Barta bounds for the 1sσ level of SiF²²⁺ at R = 0.25

An electron in ℝ³ has H = −½Δ − 14/r_A − 9/r_B in atomic units, with A and B fixed 0.25 apart. With ξ = (r_A+r_B)/0.25 and η = (r_B−r_A)/0.25, 1sσ is f(ξ)g(η), where f has no node and g has no node. We enclose its energy E without any integral.

Bounds are rounded outwards (lower ones down, upper ones up). Gaps come from the printed bounds.

The atomic ψ = exp(−14r_A) has Hψ/ψ = −98 − 9/r_B, which has no floor. With both cusps, exp(−14r_A − 9r_B) has Hψ/ψ = −277/2 − 126cos θ, where AB subtends θ at the electron, so −529/2 ≤ E ≤ −25/2.

For E = −32p², 2r_Ar_B(H−E) acts on fg as the sum of
X = −(ξ²−1)∂² − 2ξ∂ + p²(ξ²−1) − 5.75ξ and Y = −(1−η²)∂² + 2η∂ + p²(1−η²) − 1.25η.
X's lowest eigenvalue α and Y's lowest β grow with p and cancel at 1sσ, so α + β ≥ 0 at some p proves E ≥ −32p². By Barta's inequality they lie within the ranges of Xf/f and Yg/g for positive trial functions.

From below, take p = 2.075, t = (ξ−1)/(ξ+1) in [0,1), and f = (ξ+1)^(0.39) e^(−2.075ξ)h(t). Then Xf/f has the term (4.15×1.39 − 5.75)ξ ≥ 0.0185, and the rest is −2.0085 − 0.1521t − [t(1−t)²h″ + (1 − 9.52t + 0.22t²)h′]/h. Put h = exp(∫v dt) with v = 0.02. That makes the rest
−2.0285 + 0.0379t − 0.0036t² − 0.0004t³,
which runs from −2.0285 at t = 0 to −1.9946 at 1. Adding the ξ term's 0.0185, α ≥ −2.010.
Put g = exp(∫v dη) with v = 1.03 + 1.04η − 0.43η². Then Yg/g = 4.3056 − 1.25η − 4.3056η² − (1−η²)(2.1009 + 1.2824η + 0.1958η² − 0.8944η³ + 0.1849η⁴) + 2η(1.03 + 1.04η − 0.43η²)
= 2.2047 − 0.4724η − 0.3205η² + 1.3168η³ + 0.0109η⁴ − 0.8944η⁵ + 0.1849η⁶,
whose turning and end values are 2.1300 at η = −1, 2.0379 at −0.86, 2.2847 at −0.29, 2.0279 at 0.53, 2.0590 at 0.86 and 2.0300 at 1. So β ≥ 2.027, α + β ≥ 0.017, and E ≥ −32(2.075)² ≥ −137.8. Here and below, coefficients are shown rounded, but each step and value uses the exact ones.

From above, take p = 2.052, and f = (ξ+1)^(0.401) e^(−2.052ξ)h(t). Then Xf/f has the term (4.104×1.401 − 5.75)ξ ≤ −0.000296, and the rest is −2.0467 − 0.1608t − [t(1−t)²h″ + (1 − 9.406t + 0.198t²)h′]/h. Put h = exp(∫v dt) with v = 0.017. That makes the rest
−2.0637 − 0.0012t − 0.0028t² − 0.0003t³,
which runs from −2.0637 at t = 0 to −2.0680 at 1. Adding the ξ term's −0.000296, α ≤ −2.064.
Put g = exp(∫v dη) with v = 1.205 + 0.704η − 0.268η². Then Yg/g = 4.2107 − 1.25η − 4.2107η² − (1−η²)(2.1560 + 1.1606η − 0.1503η² − 0.3773η³ + 0.0718η⁴) + 2η(1.205 + 0.704η − 0.268η²)
= 2.0547 − 0.0006η − 0.4964η² + 1.0020η³ − 0.2221η⁴ − 0.3773η⁵ + 0.0718η⁶,
whose turning and end values are 0.7840 at η = −1, 2.0547 at −0.0006, 2.0296 at 0.43, 2.0546 at 0.84 and 2.0320 at 1. So β ≤ 2.055, α + β ≤ −0.009, and E ≤ −32(2.052)² ≤ −134.7.

At p = 2.075, α's floor −2.010 becomes −2.15 without the coefficient 0.02. At p = 2.075, β's floor 2.027 becomes −0.03 without the coefficient 1.03, −0.05 without the coefficient 1.04 and 1.27 without the coefficient −0.43. Without (ξ+1)^(0.39), Xf/f would fall like −1.6ξ and give no bound.

Tuning p and the polynomials in the two exponents, of the listed degrees in t and η, gives these bounds on E. It starts from a fit to the finite-difference results below. The slack is how far the floors lie under α and β at the true p.
degrees | lower | upper | gap/(−E) | slack under α, β | time
0, 0 | −378 | −92 | 210% | 0.1, 3 | 3 ms
0, 1 | −265 | −130 | 99% | 0.1, 2 | 30 ms
1, 2 | −145 | −133 | 8.8% | 0.0003, 0.3 | 70 ms
1, 3 | −137.0 | −135.0 | 1.5% | 0.0003, 0.04 | 60 ms
2, 4 | −136.39 | −135.62 | 0.57% | 4×10⁻⁶, 0.02 | 80 ms
3, 6 | −135.951 | −135.878 | 0.054% | <10⁻⁶, 0.001 | 70 ms
4, 8 | −135.924 | −135.903 | 0.015% | <10⁻⁶, 0.0003 | 0.1 s

Finite differences, uncertified, give E ≈ −135.913 and α = −β ≈ −2.040. At degree 3, the best Yg/g touches its floor at −0.87 (weight 0.06), 0.54 (weight 0.60) and 1.00 (weight 0.34), the weights being the Lagrange multipliers of the search for the highest floor. As a distribution these have ⟨η⟩ = 0.61 and ⟨η²⟩ = 0.56, against the true 0.61 and 0.55.